A moment bootstrap for the attractive Hubbard model on the cross-linked ladder at n = 1/2

Spin-½ electrons move on an infinite one-dimensional lattice with sites A and B in each cell. Each cell's bonds, with the far end's cell offset in brackets, are of three types:
  α (legs): A–A(1), B–B(1), with t = 1
  β (rungs): A–B, with t = 0.5
  γ (diagonals): A–B(1), B–A(1), with t = −0.5
Each site has five bonds.

  H = −Σ_bonds t T_ij + Σ_sites U d_i,

with T_ij = Σ_σ (c†_iσ c_jσ + h.c.), n_i = n_i↑ + n_i↓ and d_i = n_i↑ n_i↓. Here U = −2. There are n = 1/2 electrons per site, or 1 per cell, and e is the ground-state energy per site. Which families of operators raise the lower bound on e most?

Bounds on e are rounded outwards (lower ones down, upper ones up). Gaps and percentages come from the rounded bounds.

For any operators O_a, the matrix ⟨O_a† O_b⟩ is positive semidefinite. The expectation values (moments) of a ground state averaged over the symmetries of H obey this. So the least energy of all symmetric moments that do, and that have the given density, is a lower bound, which a sum of squares certifies. Sites are named by position, so B1 is site B of cell 1. The equation of motion
  [c↑(A1), H] = −[c↑(A0) + c↑(A2)] + 0.5 [c↑(B0) + c↑(B2)] − 2 n↓(A1) c↑(A1) − 0.5 c↑(B1)
suggests which O to try.

Positive density matrices on single bonds, kept throughout, give e ≥ −2.0178. At that optimum the amplitudes g = ⟨c†_i↑ c_j↑⟩ around a site have Σg² = 5 × 0.2475² ≈ 0.306, above Pauli's limit ⟨n↑⟩(1 − ⟨n↑⟩) = 0.250 × 0.750 ≈ 0.188. Operators are taken from windows: those of radius 0 and 1, counted in bonds, around the sites A0 B0 A1 B1 hold 4 and 8 sites. Taking as O every c_i and c†_i in the largest window gives −1.3158. That optimum has Σg² = 2 × 0.224² + 0.068² + 2 × 0.064² ≈ 0.113. The site is empty, spin up, spin down or doubly occupied with probabilities 0.681, 0.069, 0.069 and 0.181, for which Cauchy–Schwarz allows 0.069(√0.681 + √0.181)² ≈ 0.108, so no state has these moments. Adding b_iσ = (2n_i,−σ − 1)c_iσ gives −1.2033.

Upper bounds come from trial states. Uncorrelated sites, filled at random so as to minimize just the on-site terms, have energy −0.5. A BCS state (on-site pair amplitudes up to 0.23) gives e ≤ −1.0667. Matrix-product states of bond dimension 16, 40 and 100 give e ≤ −1.0652, −1.0849 and −1.0914. A gap is the distance from a lower bound to −1.0914, relative to the energy −0.5 + 1.0914 = 0.5914 gained over the uncorrelated sites.

Each round now tries every remaining family and keeps the best. One-site operators fill the window of radius 1, and the others that of radius 0, which has 6 bonds. Here a pair i, j is a bond; a triple i, j, k is any three connected sites; ñ_i = n_i − 1; S is the spin. Adjoints and all spin components are included. The 4-site ρ is the density matrix of the sites A0 B0 A1 B1. A ground state also has ⟨[H, O]⟩ = 0, which is tried for number-conserving O of low degree whose equation needs no new moments. Each entry is the rise of the rounded lower bound, in percent of the distance 0.1119 from −1.2033 to the upper bound, and 0 stands for anything under 0.05.
family | new moments at first | round 1 | round 2 | round 3 | round 4 | round 5 | round 6
{n_i, n_i², S_i, c†_i c_j} | 49 | 2.1 | 0.4 | 0.1 | 0 | 0 | 0
{c_i c_i, c_i c_j} | 24 | 0 | 0 | 0.2 | 0 | 0 | 0
ñ_i c_j | 35 | 12.0 | 3.9 | 2.1 | kept | kept | kept
S_i c_j | 40 | 12.8 | kept | kept | kept | kept | kept
c†_i c_j c_j | 43 | 11.4 | 4.6 | kept | kept | kept | kept
S_i S_j | 6 | 0 | 0 | 0 | 0 | 0 | 0
ñ_i ñ_j | 4 | 0 | 0 | 0 | 0 | 0 | 0
S_i b_j | 40 | 4.2 | 2.6 | 0.7 | 0.4 | 0.3 | 0.2
ñ_i b_j | 35 | 7.9 | 2.1 | 0.9 | 0.4 | 0.3 | kept
c†_i c_j c_k | 100 | 0.8 | 4.1 | 1.3 | 0.8 | kept | kept
ñ_i ñ_j c_k | 74 | 0 | 0.2 | 0 | 0.3 | 0 | 0
c_i c_j c_k | 22 | 0 | 0 | 0 | 0.1 | 0 | 0
4-site ρ | 270 | 5.3 | 2.9 | 1.2 | 0.4 | 0.1 | 0.1
⟨[H, O]⟩ = 0 | 0 | no equations | no equations | 0 | 0.3 | 0.2 | 0.1
Once S_i c_j is in, the gain from c†_i c_j c_k grows from 0.8% to 4.1%. Most of what ñ_i c_j offered in round 1 is also supplied by S_i c_j.

In the ladder each row adds to those above it. The last columns are some uncertified means at one optimum. Sums and limits use their unrounded values.
added | moments | largest matrix | seconds for this solve alone | lower bound | gap | d_i | T_ij on α | T_ij on β | T_ij on γ | S_i·S_j on γ | Σg² | its Cauchy–Schwarz limit
bonds only | 26 | 4 | <0.1 | −2.0178 | 157% | 0.143 | 0.990 | 0.990 | −0.990 | −0.161 | 0.306 | 0.149
c_i | 30 | 8 | <0.1 | −1.3158 | 38% | 0.181 | 0.894 | −0.273 | −0.256 | −0.024 | 0.113 | 0.108
b_i | 38 | 16 | <0.1 | −1.2033 | 19% | 0.137 | 0.879 | −0.056 | −0.130 | −0.023 | 0.099 | 0.155
S_i c_j | 78 | 28 | <0.1 | −1.1890 | 17% | 0.128 | 0.896 | −0.069 | −0.106 | 0.003 | 0.102 | 0.161
c†_i c_j c_j | 121 | 40 | 0.1 | −1.1838 | 16% | 0.125 | 0.906 | −0.079 | −0.097 | 0.001 | 0.104 | 0.164
ñ_i c_j | 156 | 52 | 0.1 | −1.1814 | 15% | 0.121 | 0.916 | −0.075 | −0.083 | −0.002 | 0.106 | 0.166
c†_i c_j c_k | 213 | 76 | 0.5 | −1.1805 | 15% | 0.121 | 0.918 | −0.069 | −0.077 | −0.002 | 0.106 | 0.167
ñ_i b_j | 288 | 88 | 0.7 | −1.1802 | 15% | 0.120 | 0.919 | −0.069 | −0.076 | −0.002 | 0.107 | 0.167
S_i b_j | 330 | 100 | 1 | −1.1800 | 15% | 0.120 | 0.919 | −0.069 | −0.076 | −0.002 | 0.107 | 0.167
all the others at once | 511 | 112 | 3 | −1.1798 | 15% | 0.120 | 0.918 | −0.070 | −0.077 | −0.002 | 0.106 | 0.167
A spin with five neighbours has Σ_j S_i·S_j ≥ −1.75. In the row 'c_i', a site holds a spin with probability 0.138, which allows −0.242, yet the sum is −0.281. The later rows respect this to 0.01.

From the bound −1.1800 after round 6, leaving out c_i costs 0.1295; b_i costs 0.0155; c†_i c_j c_j costs 0.0016; ñ_i c_j costs 0.0009; S_i c_j costs 0.0007; c†_i c_j c_k costs 0.0005; ñ_i b_j costs 0.0002; S_i b_j costs 0.0002.

The gap 0.0884 of the best bound splits among the terms of H by the difference of their uncertified means:
term | coefficient per site | mean in the bound | in the best trial state | part of the gap
d_i | −2 | 0.1204 | 0.1301 | −0.0194
T_ij on α bonds | −1 | 0.9180 | 0.7943 | 0.1237
T_ij on β bonds | −0.25 | −0.0697 | −0.1432 | 0.0184
T_ij on γ bonds | 0.5 | −0.0768 | −0.1457 | −0.0345
These approximate parts add up to 0.0882.

Result: −1.1798 ≤ e ≤ −1.0914, a gap of 15%. The best mean-field energy found, −1.0667, is too high by 0.0247 to 0.1131.